The vorticity at which a superconducting disc nucleates in a uniform field

The linearized Ginzburg–Landau operator H = (−i∇ − A)² acts on the continuum disc r < 1, with ∂ψ/∂r = 0 at r = 1. The field is B = 6, plus a line of 2/3 flux quanta at the centre, where ψ vanishes, so A_φ = (2/3)/r + 3r. Which angular factor e^(imφ) has the lowest level E, and what is E?

Bounds, including those on the potential, are rounded outwards (lower ones down, upper ones up). Gaps come from the printed numbers.

The enclosed flux is Φ = 2/3 + 3r² quanta, and sector m has the potential (m − Φ)²/r². Since 2/3 ≤ Φ ≤ 11/3, any m < 0 or m > 4 has a higher potential everywhere than the nearer of those two, and can't be lowest. Put x = r² and write the radial function as r^|m − 2/3| f(x). For f > 0 obeying the boundary conditions, a sector's lowest level lies within the range of Hf/f (Barta). When its numerator and denominator are expanded in x^j(1 − x)^(n − j), with n the larger degree, Hf/f is a weighted mean of the ratios of their coefficients. Numerical solutions suggest separating the sectors at 3.1.

The potential alone exceeds 7.9 for m = 0.

m = 2: Hf = [−12x f″ − 28f′ − (24 − 27x)f]/3, with f′(1) = −(2/3)f(1).
  f = 31 − 35x + 22x² − 7x³ + x⁴, f′ = −35 + 44x − 21x² + 4x³,
  Hf/f = (236 − 83x − 381x² + 506x³ − 213x⁴ + 27x⁵)/(93 − 105x + 66x² − 21x³ + 3x⁴).
The ratios are 236/93 ≈ 2.54, 1097/360 ≈ 3.05, 1647/576 ≈ 2.86, 1225/477 ≈ 2.57, 504/204 ≈ 2.47, 92/36 ≈ 2.56, all below 3.1.

m = 1: Hf = [−12x f″ − 16f′ − (6 − 27x)f]/3, with f′(1) = −(1/6)f(1).
  f = 34 − 33x + 22x² − 6x³ + x⁴, f′ = −33 + 44x − 18x² + 4x³,
  Hf/f = (324 − 116x − 303x² + 422x³ − 168x⁴ + 27x⁵)/(102 − 99x + 66x² − 18x³ + 3x⁴).
The ratios are 324/102 ≈ 3.18, 1504/411 ≈ 3.66, 2473/690 ≈ 3.58, 2057/606 ≈ 3.39, 923/279 ≈ 3.31, 186/54 ≈ 3.44, all above 3.1.

m = 3: Hf = [−12x f″ − 40f′ − (42 − 27x)f]/3, with f′(1) = −(7/6)f(1).
  f = 21 − 27x + 17x² − 6x³ + x⁴, f′ = −27 + 34x − 18x² + 4x³,
  Hf/f = (198 − 67x − 291x² + 407x³ − 204x⁴ + 27x⁵)/(63 − 81x + 51x² − 18x³ + 3x⁴).
The ratios are 198/63 ≈ 3.14, 923/234 ≈ 3.94, 1421/357 ≈ 3.98, 1112/279 ≈ 3.99, 459/111 ≈ 4.14, 70/18 ≈ 3.89, all above 3.1.

m = 4: Hf = [−12x f″ − 52f′ − (60 − 27x)f]/3, with f′(1) = −(5/3)f(1).
  f = 14 − 19x + 10x² − 2x³, f′ = −19 + 20x − 6x²,
  Hf/f = (148 + 238x − 657x² + 390x³ − 54x⁴)/(42 − 57x + 30x² − 6x³).
The ratios are 148/42 ≈ 3.52, 830/111 ≈ 7.48, 945/111 ≈ 8.51, 382/51 ≈ 7.49, 65/9 ≈ 7.22, all above 3.1.

So the ground state has m = 2. Polynomials fitted to flatten Hf/f about the numerical energies, checked exactly, for it and for m = 1, which lies about 0.762 higher:
degree | E ≥ | E ≤ | m = 1 level ≥ | ≤ | E's gap/splitting | seconds
3 | 2.39 | 2.91 | 3.20 | 3.60 | 0.68 | 0.01
4 | 2.639 | 2.693 | 3.410 | 3.445 | 0.071 | 0.02
6 | 2.66685 | 2.66717 | 3.42887 | 3.42910 | 4.2e-4 | 0.02
8 | 2.66700940 | 2.66701032 | 3.42898668 | 3.42898738 | 1.2e-6 | 0.03

The candidate sectors' lowest levels are about 10.968 (m = 0), 3.429 (m = 1), 2.667 (m = 2), 3.945 (m = 3) and 7.392 (m = 4). The commutator bound H ≥ B would claim 6, which is false here: it omits a boundary term.

The lowest sector as B is scaled, with the flux line fixed:
factor | m | lower | upper
0.3 | 1 | 0.6691 | 0.6692
0.55 | 1 | 1.1902 | 1.1903
0.85 | 2 | 2.3535 | 2.3536
1 | 2 | 2.6670 | 2.6671
1.1 | 2 | 2.9946 | 2.9947